Free energy of the spin-1 Ising antiferromagnet in a field on the prismatic pentagonal lattice

The infinite prismatic pentagonal lattice has sites A, B and C in each cell (x,y). The bonds are A–B, A–B(−1,0), A–C(0,−1), B–C, C–C(1,0) and their translates, where a bare letter means cell 0. Each site has a spin σ = +1, 0 or −1. The Boltzmann weight has a factor (3/5)^(σᵢσⱼ) for each bond and (5/3)^σᵢ for each site. Z sums these weights on a box of N sites with free boundaries. Bound p = lim (ln Z)/N, which is −βf per site.

Bounds are rounded outwards (lower ones down, upper ones up). Gaps and percentages come from the printed numbers.

Give the states +, 0, − independent probabilities (5/12, 1/3, 1/4) on A and B; (2/5, 1/3, 4/15) on C. By Gibbs–Bogoliubov, p is at least any state's entropy plus its mean log weight, here 1.08010 + 0.03926 ln(3/5) + (7/45) ln(5/3), so p ≥ 1.1395.

Order the sites by y, then x, then letter, and write the weight as a product of one factor W per site, which depends on that site and on a few earlier ones, its shield. Summing over the last site turns its W into a number R(shield), and so on backwards, so each site multiplies Z by between min R and max R. Moving a positive factor from some sites in one W to their translates in another leaves p unchanged, and can make R more even. Each site is numbered 0, and its shield 1, 2, … is the first k of its list, but always includes those before the semicolon, with which it interacts.
A: B(−1,0), C(0,−1); C(−1,0), C(1,−1), C(2,−1), C(3,−1)
B: A; C(−1,0), C(1,−1), C(2,−1), C(3,−1), C(4,−1)
C: B, C(−1,0); C(2,−1), C(1,−1), C(3,−1), C(4,−1)

With nothing moved, only the sites that interact with site 0 matter.
A: W = (3/5)^(−σ₀ + σ₀σ₁ + σ₀σ₂), so R(+0) = R(0+) = 3 = 3.000, R(0−) = R(−0) = 2.778 + 1 + 0.360 = 4.138, R(−−) = 4.630 + 1 + 0.216 = 5.846, and otherwise R = 3.267.
B: W = (3/5)^(−σ₀ + σ₀σ₁), so R(+) = 3, R(0) = 5/3 + 1 + 3/5 = 49/15, R(−) = 25/9 + 1 + 9/25 = 931/225.
C: W = (3/5)^(−σ₀ + σ₀σ₁ + σ₀σ₂), so R(+0) = R(0+) = 3 = 3.000, R(0−) = R(−0) = 2.778 + 1 + 0.360 = 4.138, R(−−) = 4.630 + 1 + 0.216 = 5.846, and otherwise R = 3.267.
Hence, rounding outwards, 3.000 × 3 × 3.000 ≤ e^(3p) ≤ 5.846 × 931/225 × 5.846, and 1.098 ≤ p ≤ 1.651.

At k = 1, move factors from 1 of B to 0 of A; 1 of A to 0 of B; 2 of A to 0 of C; 1 of C to 0 of B and 2 of C to 0 of C.
A: W = (3/5)^(−σ₀ + σ₀σ₁ + σ₀σ₂) · (12/11)^(σ₀²) · (9/8)^(σ₁ + σ₂) · (9/10)^σ₀, so R(++) = 0.7456 + 1.2656 + 2.5568 = 4.568, R(+0) = R(0+) = 1.1045 + 1.1250 + 1.3636 ≈ 3.593, R(+−) = R(00) = R(−+) = 1.6364 + 1 + 0.7273 ≈ 3.364, R(0−) = R(−0) = 2.424 + 0.889 + 0.388 = 3.701, R(−−) = 3.591 + 0.790 + 0.207 = 4.588.
B: W = (3/5)^(−σ₀ + σ₀σ₁) · (11/12)^(σ₁²) · (8/9)^σ₀ · (10/9)^σ₁ · (10/11)^σ₀, so R(+) = 0.823 + 1.019 + 1.260 = 3.102, R(0) = 1.3468 + 1 + 0.7425 ≈ 3.089, R(−) = 1.8519 + 0.8250 + 0.3675 ≈ 3.044.
C: W = (3/5)^(−σ₀ + σ₀σ₁ + σ₀σ₂) · (8/9)^σ₀ · (11/10)^(−σ₀ + σ₁ + σ₂), so R(++) = 0.5867 + 1.2100 + 2.4956 ≈ 4.292, R(+0) = R(0+) = 0.889 + 1.100 + 1.361 = 3.350, R(+−) = R(00) = R(−+) = 1.3468 + 1 + 0.7425 ≈ 3.089, R(0−) = R(−0) = 2.041 + 0.909 + 0.405 = 3.355, R(−−) = 3.092 + 0.826 + 0.221 = 4.139.
Hence, rounding outwards, 3.363 × 3.044 × 3.089 ≤ e^(3p) ≤ 4.589 × 3.102 × 4.293, and 1.151 ≤ p ≤ 1.371.

Next, arbitrary moved factors are optimized for each side separately, the lower one by a local search. The upper bound is then the Markov entropy decomposition, which replaces the entropy per site by that of a site given its shield. Gaps are relative to Δ = p − 1.0986, the gain over uniformly random states, which is 0.135 at the midpoint of the best bounds.
k | shield states | p ≥ | p ≤ | gap/Δ | time
1 | 21 | 1.170 | 1.309 | 103% | 0.2 s
2 | 27 | 1.190 | 1.283 | 69% | 0.3 s
3 | 81 | 1.221 | 1.249 | 21% | 0.3 s
4 | 243 | 1.2324 | 1.2343 | 1.4% | 0.4 s
5 | 729 | 1.23305 | 1.23369 | 0.47% | 2 s
6 | 2,187 | 1.23314 | 1.23363 | 0.36% | 15 s

Adding C(1,−1) for A, C(2,−1) for B and C(1,−1) for C at k = 4 divides the gap by 15, while adding C(3,−1) for A, C(4,−1) for B and C(4,−1) for C at k = 6 removes 23% of it. The Bethe approximation, 1.2360, lies 1.8% of Δ above the best upper bound. At k = 4, the upper bound is 1.651 with nothing moved, 1.3081 with one-site factors, 1.2351 with pairs and 1.2343 with triples, as with all factors.

The local distribution that attains the k = 6 upper bound has, uncertified, ⟨σᵢσⱼ⟩ = −0.207 and ⟨σᵢ⟩ = 0.138, against 0.024 and 0.156 in the product state. With the weight (5/3)^(σᵢ) changed to w^(σᵢ), the bounds on p are these.
w | product state ≥ | k = 4 ≥ | k = 4 ≤
6/5 | 1.103 | 1.2014 | 1.2036
4/3 | 1.111 | 1.2082 | 1.2103
3/2 | 1.124 | 1.2193 | 1.2213
5/3 | 1.139 | 1.2324 | 1.2343
2 | 1.173 | 1.2623 | 1.2640
5/2 | 1.229 | 1.3113 | 1.3127
4 | 1.395 | 1.45926 | 1.45989